Anderson's cluster bound for the Ising model in a tilted field on the infinite body-centred cubic lattice

Each site is bonded to its eight nearest neighbours. With Pauli matrices, H = Σ J ZᵢZⱼ − Σ h Xᵢ − Σ b Zᵢ. Enclose the ground-state energy per site, e₀, for
  (a) J = −1; h = 6; b = 1
  (b) J = −1; h = 2; b = 1
  (c) J = −1; h = 12; b = 2

Bounds are rounded outwards (lower ones down, upper ones up). Percentages come from the rounded numbers as printed.

(a) The lattice contains a square, with bonds 1–2, 1–4, 2–3, 3–4. Let K be the same model on this cluster, with J = −4; h = 6; b = 1. Its couplings total ΣJ = −16, Σh = 24, Σb = 4, which is what H has for 4 sites, counting half of each bond at a site. The lattice's symmetries reach every site and every bond, so all copies of K add up to a multiple of H. Hence e₀ is at least K's lowest level divided by that number of sites.

No off-diagonal element is positive, so by Perron–Frobenius some ground state is nonnegative and has every symmetry. Up to the site permutations (1 2 3 4) and (1 3), the amplitudes (with their weights) are ψ₁ on ↑↑↑↑ (1), ψ₂ on ↓↑↑↑ (4), ψ₃ on ↓↓↑↑ (4), ψ₄ on ↓↑↓↑ (2), ψ₅ on ↓↓↓↑ (4), ψ₆ on ↓↓↓↓ (1). The weight w counts the configurations that share an amplitude. K is symmetric for the squared norm Σ wψ², and ⟨K⟩ = Σ wψ(Kψ)/Σ wψ². On the amplitudes, K acts as
  (Kψ)₁ = −20ψ₁ − 24ψ₂
  (Kψ)₂ = −6ψ₁ − 2ψ₂ − 12ψ₃ − 6ψ₄
  (Kψ)₃ = −12ψ₂ − 12ψ₅
  (Kψ)₄ = −12ψ₂ + 16ψ₄ − 12ψ₅
  (Kψ)₅ = −12ψ₃ − 6ψ₄ + 2ψ₅ − 6ψ₆
  (Kψ)₆ = −24ψ₅ − 12ψ₆
For any positive ψ, the lowest level is a weighted average of the entry-by-entry ratios Kψ/ψ, as the overlap of ψ with that nonnegative ground state shows. So the least ratio is a lower bound (Barta). ψ = (89, 32, 20, 13, 15, 22) gives Kψ = (−2548, −916, −564, −356, −420, −624), so e₀ ≥ (−2548/89)/4 = −637/89 ≥ −7.1574.

For an upper bound, give every site the unnormalized amplitudes (8, 3) on ↑, ↓, with ⟨Z⟩ = 55/73 and ⟨X⟩ = 48/73. With 4 bonds per site, e₀ ≤ −4·(55/73)·(55/73) − 6·(48/73) − 55/73 ≤ −6.9692.

Hence −7.1574 ≤ e₀ ≤ −6.9692, a gap of 2.7% of the trial energy's depth below the spectrum's mean (at 0).

(b) The lattice contains a square, with bonds 1–2, 1–4, 2–3, 3–4. Let K be the same model on this cluster, with J = −4; h = 2; b = 1. Its couplings total ΣJ = −16, Σh = 8, Σb = 4, which is what H has for 4 sites.

Now
  (Kψ)₁ = −20ψ₁ − 8ψ₂
  (Kψ)₂ = −2ψ₁ − 2ψ₂ − 4ψ₃ − 2ψ₄
  (Kψ)₃ = −4ψ₂ − 4ψ₅
  (Kψ)₄ = −4ψ₂ + 16ψ₄ − 4ψ₅
  (Kψ)₅ = −4ψ₃ − 2ψ₄ + 2ψ₅ − 2ψ₆
  (Kψ)₆ = −8ψ₅ − 12ψ₆
ψ = (79, 9, 2, 2, 1, 1) gives Kψ = (−1652, −188, −40, −8, −12, −20), so e₀ ≥ (−1652/79)/4 = −413/79 ≥ −5.2279.

For an upper bound, give every site the unnormalized amplitudes (9, 1) on ↑, ↓, with ⟨Z⟩ = 40/41 and ⟨X⟩ = 9/41. With 4 bonds per site, e₀ ≤ −4·(40/41)·(40/41) − 2·(9/41) − 40/41 = −8778/1681 ≤ −5.2218.

Hence −5.2279 ≤ e₀ ≤ −5.2218, a gap of 0.12% of the trial energy's depth below the spectrum's mean (at 0).

(c) The lattice contains a star with six arms, with bonds 1–2, 1–3, 1–4, 1–5, 1–6, 1–7. Let K be the same model on this cluster, with J = −4; h = 36 on site 1 and 6 elsewhere; b = 6 on site 1 and 1 elsewhere. Its couplings total ΣJ = −24, Σh = 72, Σb = 12, which is what H has for 6 sites.

Up to the site permutations (2 3 4 5 6 7) and (2 3), the amplitudes (with their weights) are ψ₁ on ↑↑↑↑↑↑↑ (1), ψ₂ on ↓↑↑↑↑↑↑ (1), ψ₃ on ↑↓↑↑↑↑↑ (6), ψ₄ on ↓↓↑↑↑↑↑ (6), ψ₅ on ↑↓↓↑↑↑↑ (15), ψ₆ on ↓↓↓↑↑↑↑ (15), ψ₇ on ↑↓↓↓↑↑↑ (20), ψ₈ on ↓↓↓↓↑↑↑ (20), ψ₉ on ↑↓↓↓↓↑↑ (15), ψ₁₀ on ↓↓↓↓↓↑↑ (15), ψ₁₁ on ↑↓↓↓↓↓↑ (6), ψ₁₂ on ↓↓↓↓↓↓↑ (6), ψ₁₃ on ↑↓↓↓↓↓↓ (1), ψ₁₄ on ↓↓↓↓↓↓↓ (1). Now
  (Kψ)₁ = −36ψ₁ − 36ψ₂ − 36ψ₃
  (Kψ)₂ = −36ψ₁ + 24ψ₂ − 36ψ₄
  (Kψ)₃ = −6ψ₁ − 26ψ₃ − 36ψ₄ − 30ψ₅
  (Kψ)₄ = −6ψ₂ − 36ψ₃ + 18ψ₄ − 30ψ₆
  (Kψ)₅ = −12ψ₃ − 16ψ₅ − 36ψ₆ − 24ψ₇
  (Kψ)₆ = −12ψ₄ − 36ψ₅ + 12ψ₆ − 24ψ₈
  (Kψ)₇ = −18ψ₅ − 6ψ₇ − 36ψ₈ − 18ψ₉
  (Kψ)₈ = −18ψ₆ − 36ψ₇ + 6ψ₈ − 18ψ₁₀
  (Kψ)₉ = −24ψ₇ + 4ψ₉ − 36ψ₁₀ − 12ψ₁₁
  (Kψ)₁₀ = −24ψ₈ − 36ψ₉ − 12ψ₁₂
  (Kψ)₁₁ = −30ψ₉ + 14ψ₁₁ − 36ψ₁₂ − 6ψ₁₃
  (Kψ)₁₂ = −30ψ₁₀ − 36ψ₁₁ − 6ψ₁₂ − 6ψ₁₄
  (Kψ)₁₃ = −36ψ₁₁ + 24ψ₁₃ − 36ψ₁₄
  (Kψ)₁₄ = −36ψ₁₂ − 36ψ₁₃ − 12ψ₁₄
ψ = (81, 40, 50, 29, 32, 22, 22, 18, 16, 16, 12, 15, 10, 15) gives Kψ = (−6156, −3000, −3790, −2178, −2432, −1668, −1644, −1368, −1184, −1188, −912, −1092, −732, −1080), so e₀ ≥ (−76)/6 = −38/3 ≥ −12.6667.

For an upper bound, give every site the unnormalized amplitudes (3, 2) on ↑, ↓, with ⟨Z⟩ = 5/13 and ⟨X⟩ = 12/13. With 4 bonds per site, e₀ ≤ −4·(5/13)·(5/13) − 12·(12/13) − 2·(5/13) = −2102/169 ≤ −12.4378.

Hence −12.6667 ≤ e₀ ≤ −12.4378, a gap of 1.8% of the trial energy's depth below the spectrum's mean (at 0).